Zero-energy scattering off a soft barrier

(a) In three dimensions H = −∇² + V (ħ²/2m = 1), with V = 20 − 20r for r < 1 and V = 0 beyond. The regular zero-energy solution with ℓ = 0 has the radial part 1 − a/r outside. Enclose a.
(b) As in (a), with V = 20 − 20r² in place of 20 − 20r.
(c) As in (a), with V = 20 − 20r³ in place of 20 − 20r.

Bounds are rounded outwards (lower ones down, upper ones up). Gaps and percentages come from the rounded numbers as printed.

(a) Write that part as f. Then f + Kf = 1, where K takes each rⁿ in Vf to (n + 3 − rⁿ⁺²)/((n + 2)(n + 3)). K is positive for the product (f, g) = ∫Vfg r²dr, and a = (1, (1 + K)⁻¹1). The Born terms are mₖ = (1, Kᵏ1).

m₀ = (1, 1) = 20/3 − 5 = 5/3. As K ≥ 0, a ≤ 5/3 < 1.66667.

K1 = 10/3 − 10r²/3 + 5r³/3, so m₁ = (1, K1) = 200/9 − 50/3 − 40/3 + 50/3 − 100/21 = 260/63. Schwinger's a ≥ 2(1, g) − (g, (1 + K)g) with constant g gives a ≥ m₀²/(m₀ + m₁) = (5/3)²/(365/63) = 35/73 > 0.47945.

m₂ = (K1, K1) = 2000/27 − 500/9 − 800/9 + 1000/9 − 500/9 + 2500/81 − 50/9 = 850/81. The same step on m₀ − a = (1, K(1 + K)⁻¹1) gives a ≤ m₀ − m₁²/(m₁ + m₂) = 5/3 − (260/63)²/(8290/567) = 8735/17409 < 0.50176.

K²1 = 80/9 − 100r²/9 + 50r³/9 + 10r⁴/3 − 10r⁵/3 + 50r⁶/63, so m₃ = (K1, K²1) = 16000/81 − 4000/27 − 800/3 + 1000/3 + 8000/189 − 6500/27 + 185000/1701 + 2000/63 − 94000/2079 + 1000/63 − 5000/2457 = 930100/34749. With g spanned by 1 and K1, the matrix of 1 + K is M = [[365/63, 8290/567], [8290/567, 1294750/34749]], and b = (m₀, m₁) gives a ≥ b·M⁻¹b = 35/73 + (−1090/13797)²/(19342490/53270217) > 0.49664.

So 0.49664 ≤ a ≤ 0.50176, a gap of 1.0% of a itself. Numerically (uncertified) a ≈ 0.496791. On the same scale the lower bounds 0.47945 and 0.49664 miss it by 3.5% and 0.030%, and the upper bounds 1.66667 and 0.50176 by 235% and 1.0%. The partial sums of the Born series Σ(−1)ᵏmₖ are 1.67, −2.46, 8.03 and −18.7, and it diverges, since its terms have begun to grow.

(b) m₀ = (1, 1) = 20/3 − 4 = 8/3. As K ≥ 0, a ≤ 8/3 < 2.667.

K1 = 5 − 10r²/3 + r⁴, so m₁ = (1, K1) = 100/3 − 100/3 + 260/21 − 20/9 = 640/63. Schwinger's a ≥ 2(1, g) − (g, (1 + K)g) with constant g gives a ≥ m₀²/(m₀ + m₁) = (8/3)²/(808/63) = 56/101 > 0.554.

m₂ = (K1, K1) = 500/3 − 700/3 + 1400/9 − 5000/81 + 460/33 − 20/13 = 458240/11583. The same step on m₀ − a = (1, K(1 + K)⁻¹1) gives a ≤ m₀ − m₁²/(m₁ + m₂) = 8/3 − (640/63)²/(4031360/81081) < 0.592.

So 0.554 ≤ a ≤ 0.592, a gap of 6.5% of a itself. Numerically (uncertified) a ≈ 0.5806. On the same scale the lower bound misses it by 4.6%, and the upper bounds 2.667 and 0.592 by 359% and 2.0%. The partial sums of the Born series Σ(−1)ᵏmₖ are 2.67, −7.49 and 32.1, and it diverges, since its terms have begun to grow.

(c) m₀ = (1, 1) = 20/3 − 10/3 = 10/3. As K ≥ 0, a ≤ 10/3 < 3.334.

K1 = 6 − 10r²/3 + 2r⁵/3, so m₁ = (1, K1) = 40 − 40/3 − 20 + 10 − 40/33 = 170/11. Schwinger's a ≥ 2(1, g) − (g, (1 + K)g) with constant g gives a ≥ m₀²/(m₀ + m₁) = (10/3)²/(620/33) = 55/93 > 0.591.

m₂ = (K1, K1) = 240 − 160 − 120 + 2000/63 + 120 − 280/9 − 160/11 + 880/117 − 5/9 = 219385/3003. The same step on m₀ − a = (1, K(1 + K)⁻¹1) gives a ≤ m₀ − m₁²/(m₁ + m₂) = 10/3 − (170/11)²/(265795/3003) < 0.635.

So 0.591 ≤ a ≤ 0.635, a gap of 7.1% of a itself. Numerically (uncertified) a ≈ 0.6211. On the same scale the lower bound misses it by 4.8%, and the upper bounds 3.334 and 0.635 by 437% and 2.2%. The partial sums of the Born series Σ(−1)ᵏmₖ are 3.33, −12.1 and 60.9, and it diverges, since its terms have begun to grow.